Moment hierarchy for the mixed-spin (1/2, 1) Heisenberg model on the Lieb lattice

Spins 1/2 (A sites) and 1 (B sites) sit on the infinite Lieb lattice (a square lattice with an extra site on every bond). Its 2D cell has three sites (A, B1, B2), and B1(0,1) is B1 shifted by (0,1) cells. Each cell's four bonds are equivalent, with J = 1: A–B1, A–B1(0,1), A–B2, A–B2(1,0).
H = Σ J Sᵢ·Sⱼ counts each bond once, with ħ = 1. Bound the ground-state energy per site, e.

Bounds and proved ranges are rounded outwards (lower ends down, upper ends up). Gaps and percentages come from the printed numbers.

Let c be the mean of ⟨S·S⟩ over the bonds. Then e = (4/3)c. Squares give a first bound. Their four-spin terms cancel by S×S = iS, and an unbonded pair is given its extreme S·S.
Let S be A's spin, and L the sum over B1, B1(0,1), B2, B2(1,0). For U = −5S − 0.5 L + iS×L and V = 2.5 + S·L,
  0 ≤ U†·U + V² = 25 + 18S·L + L².
On average S·L = 4c and L² ≤ 20, so 72c ≥ −45.
Multiplying by 1/54 gives e ≥ −0.8334.

Any state bounds e from above. These repeat a unit along the given cell vectors, perhaps with commuting or disjoint gates on top, so that interval arithmetic can evaluate them on the infinite lattice.
optimized unit | repeated by | e ≤
three unentangled spins | (1,0) (0,1) | −0.6666
three spins with 4 commuting gates exp(−iθSᶻSᶻ), one a bond, in local axes | (1,0) (0,1) | −0.8131
one 11-site and one 7-site cluster | (2,0) (1,−3) | −0.7776
one 11-site and one 7-site cluster joined by four 3-site and one 2-site gate | (2,−2) (1,2) | −0.8196

The matrix ⟨P†Q⟩ over any list of operators is positive semidefinite in every state. A ground state averaged over symmetries keeps its energy, so entries can be equated under translations and 8 point operations, and many vanish or coincide by spin symmetries and time reversal. Optimizing over the remaining entries, or moments, is a semidefinite program, whose dual certificate is verified in interval arithmetic. Lists are centred on A and B1, with 1 included, and reach is the sum of an operator's sites' distances from the centre, in bonds. For example, with A, B1, B2 as sites 0 to 2, the matrix's real part, summed over components, includes
P \ Q | S₀ | S₁ | S₂ | iS₀×S₁ | iS₀×S₂
S₀ | 3/4 | c | c | −c | −c
S₁ | c | 2 | ⟨S₁·S₂⟩ | c | 0
S₂ | c | ⟨S₁·S₂⟩ | 2 | 0 | c
iS₀×S₁ | −c | c | 0 | 1 − (1/2)c | (1/2)⟨S₁·S₂⟩
iS₀×S₂ | −c | 0 | c | (1/2)⟨S₁·S₂⟩ | 1 − (1/2)c

rung | operators added (how many at each centre) | moments | e ≥ | relative gap to −0.8196 | seconds
1 | Sᵢ to reach 1 (5+3) | 4 | −1.6330 | 99% | <0.1
2 | Sᵢ to reach 8 (105+111) | 123 | −1.6330 | 99% | 0.3
3 | Sᵢ·Sⱼ on bonds to reach 9 (52+46) | 189 | −1.0299 | 26% | 0.5
4 | Sᵢ×Sⱼ on bonds to reach 11 (72+72) | 377 | −0.8937 | 9.0% | 1
5 | rank-2 SᵢSⱼ on bonds to reach 9 (52+46) | 377 | −0.8937 | 9.0% | 2
6 | products of spins two steps apart to reach 4 (66+57) | 828 | −0.8255 | 0.72% | 3
7 | three-spin products to reach 5 (40+52) | 1354 | −0.8227 | 0.38% | 6
8 | Sᵢ·Sⱼ on bonds to reach 15 (128+128); Sᵢ×Sⱼ on bonds to reach 13 (100+94); rank-2 SᵢSⱼ on bonds to reach 15 (128+128); products of spins two steps apart to reach 10 (366+333); three-spin products to reach 11 (200+228) | 4462 | −0.8225 | 0.35% | 93
Rank 2 is the symmetric traceless part of the tensor product, and pairs two steps apart get all three products. Three-spin products live on connected triples, as Sᵢ(Sⱼ·Sₖ) and Sᵢ·(Sⱼ×Sₖ). The levels of a four-arm star require 4c ≥ −2.5, but rungs 1, 2, 3, 4 and 5 have −4.899, −4.899, −3.090, −2.681 and −2.681. Rung 6 has −2.477. Here and below, a list inherits the bound of any list that it contains, where that is higher than its own solve gave.

Starting from rung 7's −0.8227, each group of operators is either dropped or extended by one shell, and the extensions' gains were used to choose rung 8:
operators | e ≥ if dropped | next reach (how many) | moments | e ≥ if extended
Sᵢ | −0.8260 | not run | – | –
Sᵢ·Sⱼ on bonds | −0.8230 | 11 (72+72) | 1414 | −0.8227
Sᵢ×Sⱼ on bonds | −0.8307 | 13 (100+94) | 1491 | −0.8227
rank-2 SᵢSⱼ on bonds | −0.8227 | 11 (72+72) | 1414 | −0.8227
products of spins two steps apart | −0.8246 | 6 (150+117) | 1635 | −0.8226
three-spin products | −0.8255 | 6 (88+76) | 1734 | −0.8226
Dropping Sᵢ×Sⱼ on bonds costs most, 0.008 or 258% of that rung's gap. Adding Sᵢ·Sⱼ on bonds gained 0.6031 at first, but only 0.0003 of that is lost by dropping them now.

Rung 8 raises the −0.8334 worked out above to −0.8225, with a separate certificate that isn't printed. So −0.8225 ≤ e ≤ −0.8196, which is 0.1530 to 0.1559 below the unentangled state's −0.6666. Quantum Monte Carlo on 972 sites at temperature 1/20 gives an uncertified −0.8198 ± 0.0002. Minimizing and maximizing a mean under rung 7 and e ≤ −0.8196 bounds it too.
symmetry-averaged mean | rung 8, uncertified | proved range
S·S on A–A(1,0) (2 steps) | 0.187 | 0.165 to 0.206
S·S on A–B1(1,0) (3 steps) | −0.393 | −0.435 to −0.347
S·S on A–B1(0,−1) (3 steps) | −0.393 | −0.444 to −0.336
S·S on A–A(1,1) (4 steps) | 0.165 | 0.121 to 0.203
S·S on A–A(2,0) (4 steps) | 0.163 | 0.109 to 0.207